Moment bounds for a dimer of face-sharing t₂g ions with four electrons

The cluster has six orbitals and four electrons, with model parameters in eV:
- ion A: orbitals a, e and e′ at ε = 0; U = 3, J = 0.7
- ion B: orbitals a, e and e′ at ε = −2; U = 3, J = 0.7
Each atom has Σ εᵢnᵢ + U Σ nᵢ↑nᵢ↓, plus Kanamori's (U − 5J/2)nᵢnⱼ − 2J Sᵢ·Sⱼ + J(c†ᵢ↑c†ᵢ↓cⱼ↓cⱼ↑ + h.c.) for each pair of its orbitals. The hopping −t Σσ (c†ᵢσ cⱼσ + h.c.) has t = 1 for A(a)–B(a); t = −0.25 for A(e)–B(e) and A(e′)–B(e′).

E(S) is this finite model's lowest energy with total spin S, measured from −3.3 eV, the rounded minimum without hopping. Do high-degree operators on single atoms or bilinears between atoms give the better lower bound?

Bounds are rounded outwards (lower ones down, upper ones up). Gaps and percentages come from the printed numbers, and those marked ≤ are rounded up.

Writing n(s) for n electrons with spin s, the interacting atoms have these lowest energies at and near their fillings:
- A: 0(0) at 0; 1(1/2) at 0; 2(0) at 2.3; 2(1) at 0.9
- B: 2(0) at −1.7; 2(1) at −3.1; 3(1/2) at −1.2; 3(3/2) at −3.3; 4(0) at 2.3; 4(1) at 0.9

Without hopping, a lowest state has 1(1/2) on A and 3(3/2) on B, at −3.3. With it, numerical eigenvectors give E(0) ≤ 0.0533, E(1) ≤ −0.80096 and E(2) ≤ −0.63358. For certified lower bounds we minimize ⟨H⟩ over symmetric moments that make ⟨X†Y⟩ positive semidefinite for X and Y in one list for the whole cluster, in a state annihilated by Σnᵢ − 4, by the total Sᶻ − S and S⁺, and by operators that lead to an impossible sector. The list always has 1, c, c† and the bilinears within each atom.

One route adds the bilinears between atoms, which gives the D, Q and G conditions. The other makes each interacting atom's density matrix positive, and adds the spin-½ parts of its cubic operators c†cc and quintic ones c†c†ccc, with adjoints, in which just one orbital, a hopping one, appears an odd number of times. For example, with A's orbitals numbered in order, the commutator of c₁↑ with that atom's energy is 3n₁↓c₁↑ + 0.9n₂↑c₁↑ + 1.6n₂↓c₁↑ − 0.7S⁻₂c₁↓ + 0.7c†₁↓c₂↓c₂↑ + 0.9n₃↑c₁↑ + 1.6n₃↓c₁↑ − 0.7S⁻₃c₁↓ + 0.7c†₁↓c₃↓c₃↑. Spin dressing adds Sᶻc↑ + S⁻c↓, with an ion's spin and another atom's hopping electron.

constraints | moments for each S | seconds | E(1) ≥ | E(2) ≥ | gap/|E(1)|
atomic density matrices | 176, 176 | 0.2 | −1.787 | −0.6455 | 123%
those + cubic | 368, 368 | 1.0 | −1.003 | −0.6362 | 25%
those + cubic + quintic | 2368, 2368 | 133 | −0.956 | −0.6362 | 19%
DQG | 156, 156 | 0.3 | −0.8075 | −0.63359 | 0.82%
DQG + atomic density matrices | 232, 232 | 0.4 | −0.8075 | −0.63359 | 0.82%
both routes | 2380, 2380 | 142 | −0.80152 | −0.63359 | 0.070%
both + spin dressing | 2592, 2592 | 155 | −0.80135 | −0.63359 | 0.049%

For the triplet, which hopping takes down to −0.801 eV, the atomic route leaves 24 times the gap that DQG does. The trial states put the quintet 167.38 meV above the triplet, and the table proves at least 167.37 meV. These are some uncertified optimal moments for S = 1, each rounded on its own, where a hop is Σσ (c†c + h.c.).

mean of | first row | with cubic | DQG | last row | trial state, symmetrized
electrons in A(a) | 0.953 | 0.693 | 1.007 | 1.021 | 1.022
electrons in A(e) | 0.124 | 0.282 | 0.056 | 0.041 | 0.040
electrons in B(a) | 1.000 | 0.854 | 0.966 | 0.969 | 0.969
electrons in B(e) | 0.900 | 0.944 | 0.957 | 0.964 | 0.964
spin squared on A | 1.001 | 0.998 | 0.699 | 0.683 | 0.681
spin squared on B | 3.188 | 3.110 | 3.224 | 3.250 | 3.252
hop A(a)–B(a) | 1.821 | 1.267 | 1.322 | 1.329 | 1.330
hop A(e)–B(e) | −0.667 | −0.605 | −0.359 | −0.344 | −0.342
spin product of A and B | −1.095 | −1.054 | −0.962 | −0.966 | −0.967

Scaling every hopping changes the comparison as follows.

S | factor | E(S) ≤ | with cubic | gap | DQG | gap
1 | 0.25 | −0.05247 | −0.0816 | 56% | −0.05333 | 1.6%
1 | 0.5 | −0.2086 | −0.3083 | 48% | −0.2126 | 1.9%
1 | 2 | −2.6676 | −2.820 | 5.7% | −2.6748 | 0.27%
1 | 4 | −7.1971 | −7.2533 | 0.78% | −7.2004 | 0.046%
2 | 0.25 | −0.057550 | −0.05767 | 0.21% | −0.057551 | ≤0.01%
2 | 0.5 | −0.20572 | −0.20650 | 0.38% | −0.20573 | ≤0.01%
2 | 2 | −1.66430 | −1.6690 | 0.28% | −1.66431 | ≤0.01%
2 | 4 | −3.93268 | −3.9372 | 0.11% | −3.93269 | ≤0.01%